Ground-state bootstrap of two coupled Kerr oscillators with one- and two-photon driving

Bosonic modes a and b have, with no cut-off on the number of quanta,
  H = a†²a² + a†a − 3(a†² + a²) + 2b†²b² − 3b†b − 2(b† + b) + 0.5(a†b + b†a).
Bound its lowest eigenvalue E₀ on both sides.

Bounds, including derived ones, are rounded outwards (lower ones down, upper ones up). Widths and growth factors come from the printed numbers, and keep two significant digits.

Means are taken in a ground state, averaged over complex conjugation, so they are real. The equations of motion are
  [a, H] = 2a†a² − 6a† + a + 0.5b
  [b, H] = 4b†b² + 0.5a − 3b − 2
Stationarity, ⟨[O, H]⟩ = 0, gives
  O = a: 2⟨a†a²⟩ − 5⟨a⟩ + 0.5⟨b⟩ = 0
  O = b: 4⟨b†b²⟩ + 0.5⟨a⟩ − 3⟨b⟩ − 2 = 0
  O = a²: 4⟨a†a³⟩ + 4⟨a²⟩ − 12⟨a†a⟩ + ⟨ab⟩ − 6 = 0
  O = a†b: −2⟨a†b†a²⟩ + 4⟨b†²ab⟩ + 0.5⟨a†a⟩ + 6⟨ab⟩ − 4⟨b†a⟩ − 0.5⟨b†b⟩ − 2⟨a⟩ = 0
  O = ab: 2⟨a†a²b⟩ + 4⟨b†ab²⟩ + 0.5⟨a²⟩ − 2⟨ab⟩ − 6⟨b†a⟩ + 0.5⟨b²⟩ − 2⟨a⟩ = 0
No operator lowers the ground energy, so ⟨O†[H, O]⟩ ≥ 0:
  O = a: −2⟨a†²a²⟩ + 6⟨a²⟩ − ⟨a†a⟩ − 0.5⟨b†a⟩ ≥ 0
  O = a†: 2⟨a†²a²⟩ − 6⟨a²⟩ + 5⟨a†a⟩ + 0.5⟨b†a⟩ + 1 ≥ 0
  O = b: −4⟨b†²b²⟩ − 0.5⟨b†a⟩ + 3⟨b†b⟩ + 2⟨b⟩ ≥ 0
  O = b†: 4⟨b†²b²⟩ + 0.5⟨b†a⟩ + 5⟨b†b⟩ − 2⟨b⟩ − 3 ≥ 0
  O = a†a: 12⟨a²⟩ − 0.5⟨b†a⟩ ≥ 0
  O = a†b: 2⟨a†²b†a²b⟩ − 4⟨a†b†²ab²⟩ − 0.5⟨a†b†a²⟩ − 6⟨b†a²b⟩ + 8⟨a†b†ab⟩ + 0.5⟨b†²ab⟩ − 4⟨b†²b²⟩ + 2⟨a†ab⟩ − 0.5⟨b†a⟩ + 4⟨b†b⟩ + 2⟨b⟩ ≥ 0

For a short certificate, H equals −14.8 + v†Gv, where the positive pivots of G's Gaussian elimination show that it is a sum of squares:
  v = (a², b†b, b, a, b†, a†, 1), G = [1, 0, 0, 0, 0, 0, −2.693; 0, 2, 0.8404, 0.0631, −0.8404, −0.0631, −3.32; 0, 0.8404, 1.1213, 0.5569, 0, −0.2119, −2.183; 0, 0.0631, 0.5569, 0.8895, 0.2119, −0.307, −0.12; 0, −0.8404, 0, 0.2119, 0.5187, −0.0569, 1.0234; 0, −0.0631, −0.2119, −0.307, −0.0569, 0.1105, 0.12; −2.693, −3.32, −2.183, −0.12, 1.0234, 0.12, 14.1708], pivots ≈ 1.0, 2.0, 0.77, 0.52, 0.0032, 0.0037, 0.052
So E₀ ≥ −14.8.

By themselves, squares O†O with O above degree 2 add nothing, since their leading terms can't cancel. They count in the rows that impose both ⟨O†O⟩ ≥ 0 and ⟨O†[H, O]⟩ ≥ 0. The table has the least and greatest ⟨H⟩ that the constraints allow, for all O up to a degree, from exactly checked semidefinite duals. The width between them is relative to 1.29, the best upper bound's gain over the best coherent state, whose energy is about −13.172.

constraints | free moments | lower | upper | width | seconds
squares only | 37 | −14.472 | none | — | 0.04
both, degree 2 | 51 | −14.472 | −7.66 | 5.3 | 0.1
both, degree 3 | 120 | −14.457447 | −11.24 | 2.5 | 2
both, degree 4 | 228 | −14.45737875 | −14.4518 | 0.0043 | 34

A trial state with 30 oscillator states a mode gives E₀ ≤ −14.45737871. With constraints left out at degree 3, each bound's distance from the opposite end of the best interval, [−14.45737875, −14.45737871], grows by the factor in brackets:

restriction | lower | upper
O above degree 2 only annihilates | −14.4657 (×120) | −10.56 (×1.2)
O above degree 2 has at most one creation operator | −14.4618 (×65) | −10.76 (×1.1)
no O above degree 2 mixes modes | −14.45767 (×4.3) | −11.03 (×1.1)
⟨O†[H, O]⟩ ≥ 0 only to degree 2, stationarity kept | −14.4594 (×30) | −10.89 (×1.1)
⟨O†O⟩ only to degree 2 | −14.4662 (×130) | −10.80 (×1.1)

With ⟨H⟩ at most the trial state's energy, the constraints bound other means, beside uncertified values.

mean of | certified at degree 3 | an optimum with squares only
a†a | [2.64531, 2.64619] | 2.63
b†b | [1.65892, 1.65903] | 1.66
a†²a² | [7.1855, 7.1868] | 7.18
a† + a | [−3.2522, −3.2510] | −3.23
a†² + a² | [5.35688, 5.35733] | 5.36
a†b + b†a | [−3.8534, −3.8518] | −3.83
a†b† + ab | [−3.8150, −3.8136] | −3.79
a†b†ab | [4.3520, 4.3536] | 4.34

The best coherent state, rounded to a = −1.6 and b = 1.2, gives E₀ ≤ −13.139. The ratio ⟨a†²a²⟩/⟨a†a⟩² is in [1.0261, 1.0271], so the quanta are bunched. The variance of i(a† − a) is in [0.9332, 0.9355], below the vacuum's 1. The covariance of a†a and b†b is negative, in [−0.0382, −0.0347].